Onsager's lower bound for Rn¹¹⁺

The radon ion Rn¹¹⁺ has 75 electrons and a fixed nucleus, with H = Σᵢ(−½∇ᵢ² − 86/rᵢ) + W (continuum, nonrelativistic, atomic units), where W sums 1/rᵢⱼ over 2775 pairs. Bound its lowest energy E by replacing W with a one-electron potential.

Bounds are rounded outwards (lower ones down, upper ones up). Gaps and percentages come from the printed numbers.

The Hartree–Fock determinant [Xe] 4f¹⁴ 5d⁷ ⁴F gives E ≤ −21833. Its repulsion, 7747, is a spherical Hartree energy of 8129 less X = 382 for exchange and self-interaction. Dropping W leaves hydrogenic shells with 2, 8, 18, 32 and 15 electrons, so E ≥ −86²(2/2 + 8/8 + 18/18 + 32/32 + 15/50) ≥ −31803.

Smear each electron into a unit cloud ∝ exp(−|x − xᵢ|²/s²). By Newton's theorem two clouds repel by at most 1/rᵢⱼ, and the 75 clouds minus any screening charge σ have positive Coulomb energy, a square that we drop. If σ is a sum of Gaussians with charges q and radii a,

W ≥ Σᵢu(rᵢ) − D,  u(r) = Σq erf(r/√(a² + s²))/r − 1/(√(2π)s),  D = ΣΣqq′/√(π(a² + a′²)).

The electrons are now independent, so E is at least the sum of the 75 lowest levels of −½∇² − 86/r + u, less D. One Gaussian, with q = 59.8, a = 0.21 and s = 0.058, makes u = 59.8 erf(r/√0.047464)/r − 1/(0.058√(2π)) and D = 59.8²/(0.21√(2π)) ≤ 6793.50. Sturm counts bound the levels from below, per electron: 1s² −3396.04, 2s² −633.47, 2p⁶ −630.19, 3s² −160.44, 3p⁶ −154.79, 3d¹⁰ −142.58, 4s² −55.40, 4p⁶ −51.58, 4d¹⁰ −43.49, 5s² −32.06, 4f¹⁴ −30.71, 5p⁶ −30.48, 5d⁷ −27.31, so E ≥ −16238.87 − 6793.50 ≥ −23033.

Mean radii run from 0.018 to 0.98, so let each electron take, at each r, the allowed s that makes u largest. Each row refits the parameters (the first four rows start from the later ones), and its gap is measured from −21833.

Gaussians in σ | total charge | allowed widths | E ≥ | gap | gap/X | seconds
1 | 59.8 | 0.058 | −23033 | 1200 | 3.14 | 1
4 | 75 | 0.045 | −22593 | 760 | 1.99 | 0.8
4 | 75 | 0.027, 0.091 | −22335 | 502 | 1.31 | 1
5 | 75.1 | 0.02, 0.047, 0.12 | −22270 | 437 | 1.14 | 1
1 | 57.9 | all | −22811 | 978 | 2.56 | 0.6
2 | 69.4 | all | −22266 | 433 | 1.13 | 1
3 | 72.7 | all | −22214 | 381 | 0.997 | 3
4 | 74.5 | all | −22203 | 370 | 0.969 | 4
5 | 74.9 | all | −22201 | 368 | 0.963 | 3

Of the first row's gap, more Gaussians alone remove 37%, free widths alone 19%, and both 69%.

With the single width 0.045, (q, a) = (5.5, 0.054), (14.9, 0.11), (32.4, 0.29), (22.2, 0.73) gives D ≤ 7661.75 and, per electron, the lower bounds 1s² −3322.11, 2s² −586.58, 2p⁶ −576.36, 3s² −151.01, 3p⁶ −142.99, 3d¹⁰ −124.81, 4s² −45.55, 4p⁶ −41.63, 4d¹⁰ −33.57, 4f¹⁴ −22.12, 5s² −19.90, 5p⁶ −18.44, 5d⁷ −15.79, so E ≥ −14930.83 − 7661.75 ≥ −22593.

The last row's (q, a) = (1.5, 0.016), (5.1, 0.045), (14.6, 0.11), (33.6, 0.3), (20.1, 0.74) gives D ≤ 8046.88 (the unrounded sum of self-energies near 56.1, 231, 773, 1501, 218 and cross terms near 181, 222, 189, 46.0, 707, 637, 156, 1732, 443, 954). At a few radii, with one term for each Gaussian and the smeared electron's self-energy last, adding the terms as rounded:

r | best s | u(r) | screened charge 86 − ru
0.01 | 0.012 | 78 + 122 + 148 + 126 + 31 − 33 = 472 | 81.3
0.03 | 0.018 | 46 + 105 + 144 + 126 + 31 − 22 = 430 | 73.1
0.1 | 0.037 | 15.0 + 50.2 + 113.4 + 121.0 + 30.4 − 10.8 = 319.2 | 54.1
0.3 | 0.087 | 5.0 + 17.0 + 48.5 + 92.5 + 28.9 − 4.6 = 187.3 | 29.8
1 | 0.32 | 1.50 + 5.10 + 14.60 + 33.56 + 18.50 − 1.25 = 72.01 | 14.0

Its lowest levels, beside those of the bare nucleus:

subshell | electrons | −86²/2n² | level ≥ | running sum
1s | 2 | −3698 | −3241.99 | −6483.98
2s | 2 | −925 | −563.30 | −7610.58
2p | 6 | −925 | −545.60 | −10884.18
3s | 2 | −411 | −144.50 | −11173.18
3p | 6 | −411 | −135.59 | −11986.72
3d | 10 | −411 | −118.45 | −13171.22
4s | 2 | −231 | −40.05 | −13251.32
4p | 6 | −231 | −35.97 | −13467.14
4d | 10 | −231 | −28.24 | −13749.54
4f | 14 | −231 | −17.59 | −13995.80
5s | 2 | −148 | −13.20 | −14022.20
5p | 6 | −148 | −11.63 | −14091.98
5d | 7 | −148 | −8.86 | −14154.00

So E ≥ −14154.00 − 8046.88 ≥ −22201, and the gap of 368 is 1.7% of the upper bound's size and 4.8% of the repulsion. Deleting each Gaussian in turn, without refitting, costs 57, 304, 1128, 1933 and 241.

Evaluating each step in the determinant splits the gap (uncertified):

source | first row | last row
smearing | 501 | 160
square: clouds about their spherical mean | 280 | 204
square: that mean minus σ | 334 | 1
the rest: orbital relaxation, mesh and rounding | 85 | 3

The hole energy, u minus the potential of σ, stands in for exchange. Per electron:

orbital | ⟨r⟩ | s there | exchange | hole energy | ratio
1s | 0.018 | 0.014 | −30.2 | −46.1 | 1.5
2s | 0.074 | 0.030 | −12.6 | −21.9 | 1.7
2p | 0.062 | 0.027 | −12.5 | −24.2 | 1.9
3s | 0.18 | 0.058 | −6.41 | −11.6 | 1.8
3p | 0.18 | 0.058 | −6.28 | −12.2 | 1.9
3d | 0.15 | 0.050 | −6.12 | −12.9 | 2.1
4s | 0.40 | 0.11 | −3.44 | −6.23 | 1.8
4p | 0.40 | 0.11 | −3.28 | −6.28 | 1.9
4d | 0.40 | 0.11 | −3.00 | −6.22 | 2.1
4f | 0.40 | 0.11 | −2.56 | −5.97 | 2.3
5s | 0.84 | 0.26 | −1.38 | −2.76 | 2.0
5p | 0.88 | 0.28 | −1.23 | −2.64 | 2.1
5d | 0.98 | 0.31 | −0.997 | −2.34 | 2.3

Summed over the determinant's electrons, hole energies overshoot exchange by 32, 89, 114, 104 and 21 in shells n = 1, 2, 3, 4 and 5. The gap is 44 times the 5d orbital's binding energy, 8.27, far too coarse for ionization energies.